Stability against breakup of a negative biexciton with hole mass 1 and electron mass 8

Five point charges move in continuous three-dimensional space, with H = Σ pᵢ²/2mᵢ + Σᵢ<ⱼ qᵢqⱼ/rᵢⱼ and ħ = 1. Particles 1 to 5 have charges −1, −1, −1, +1, +1 and masses 8, 8, 8, 1, 1. E is the bottom of the spectrum, at zero total momentum. No exclusion principle is imposed, as if identical particles were bosons or all had different internal states. Labels such as 14 name groups of particles. Is there a bound state, and by how much?

All bounds are rounded outwards (lower ones down, upper ones up), with T and the required −V rounded up. Percentages come from the printed numbers and, except the first trial function's, are rounded down.

By the HVZ theorem the continuum starts at the lowest breakup into two fragments. A trial energy proves binding only against lower bounds on those. A fragment with no attraction counts as 0, and a pair with attraction −g/r and ν = 1/mᵢ + 1/mⱼ has −g²/(2ν). Triples are bounded below by a verified local energy (Barta) or by their pairs, and quadruples by a splitting into triples or by H₂'s clamped-nuclei curve. Upper bounds come from Gaussians or from their own breakups. Rounded outwards:
14, 15, 24, 25, 34, 35: g = 1, ν = 1.125, energy [−0.44445, −0.44444]
124, 125, 134, 135, 234, 235: [−0.48896, −0.48744], at least 9.6% below its pair 14
145, 245, 345: [−0.46899, −0.46648], at least 4.9% below its pair 14
1234, 1235: [−0.75133, −0.48744]
1245, 1345, 2345: [−1.01324, −0.95202]

The breakups, up to symmetry, are:
fragments | their charges | energy
1245 + 3 | 0, −1 | [−1.01324, −0.95202]
124 + 35 | −1, 0 | [−0.93341, −0.93188]
1234 + 5 | −2, +1 | [−0.75133, −0.48744]
145 + 23 | +1, −2 | [−0.46899, −0.46648]
123 + 45 | −3, +2 | 0
The lowest is 1245 + 3.

A first trial function is exp(−Σ aᵢⱼrᵢⱼ²), with a₁₄ = a₁₅ = a₂₄ = a₂₅ = a₃₄ = a₃₅ = 0.061 and the rest zero. Its kinetic energy is (3/2)Σaν ≈ (3/2)(6 × 0.061 × 1.125) ≈ 0.618. Each ⟨1/r⟩ is √(8/(πΩ)), where Ω is the pair's resistance in a network of conductances aᵢⱼ: Ω₁₂ = Ω₁₃ = Ω₂₃ = 16.39, Ω₁₄ = Ω₁₅ = Ω₂₄ = Ω₂₅ = Ω₃₄ = Ω₃₅ = 10.93, Ω₄₅ = 10.93. The potential energy is 3 × 0.3942 − 6 × 0.4827 + 0.4827 ≈ −1.231. The total, about −0.613, is 40% short of −1.01324.

Sums of such Gaussians, symmetrized and with every aᵢⱼ locally optimized as a random search adds terms, under a growing cap on their widths, give in ball arithmetic the upper bounds U. Margins are relative, and rounded down.
Gaussians | U | margin below −1.01324 | below −0.95202 (no proof) | seconds
1 | −0.885 | −12.7% | −7.04% | 0.1
4 | −1.002 | −1.11% | 5.24% | 0.3
12 | −1.033 | 1.95% | 8.50% | 1.0
35 | −1.03980 | 2.62% | 9.22% | 3.0
100 | −1.04084 | 2.72% | 9.32% | 9.7
300 | −1.04096 | 2.73% | 9.34% | 73

U first passes −1.01324 with 12 Gaussians. The system is bound, by at least 0.0277. A separate splitting of H into triples gives E ≥ −1.7134, so the binding energy is at most 0.762.

In the last trial state (⟨1/r⟩ is rounded so as to raise the energy, and ⟨r⟩ is uncertified):
pairs | qᵢqⱼ | ⟨1/r⟩ | ⟨r⟩ | ⟨r⟩ of the pair alone
12, 13, 23 | +1 | 0.40333 | 2.92 | –
14, 15, 24, 25, 34, 35 | −1 | 0.62289 | 2.41 | 1.69
45 | +1 | 0.44545 | 2.88 | –
Its potential energy is thus V ≤ −2.0819, and its kinetic energy is found to be T ≤ 0.41172/m₁ + 0.41172/m₂ + 0.41172/m₃ + 0.44329/m₄ + 0.44329/m₅. For other masses the same state, best dilated, gives E ≤ −V²/(4T). That proves binding if it's below each breakup whose fragments don't have opposite charges, since a 1/r tail binds any that do. For a fragment of three or more, lighter particles keep the lower bound, and ones f times as heavy at worst multiply it by f. For example:
change | T | E ≤ | those breakups ≥ | verdict
m₁ × 0.8 | 1.0539 | −1.0281 | −1.0133 (1 + 2345) | bound
m₁ × 1.25 | 1.0307 | −1.0513 | −1.2666 (1245 + 3) | undecided
m₄ × 0.8 | 1.1518 | −0.9407 | −1.0133 (1 + 2345) | undecided
m₄ × 1.25 | 0.95232 | −1.1378 | −1.2666 (1 + 2345) | undecided
m₁, m₂ and m₃ × 0.8 | 1.0796 | −1.0036 | −1.0133 (1 + 2345) | undecided
m₁, m₂ and m₃ × 1.25 | 1.0101 | −1.0727 | −1.2666 (1 + 2345) | undecided
m₄ and m₅ × 0.8 | 1.2627 | −0.8581 | −1.0133 (1 + 2345) | undecided
m₄ and m₅ × 1.25 | 0.86366 | −1.2546 | −1.2666 (1 + 2345) | undecided
At the original masses it's enough that −V ≥ 2.0541 > √(4 × 1.0410 × 1.01324). The repulsions add up to at most 1.656 and can only raise thresholds, so they could all be 1.6% stronger.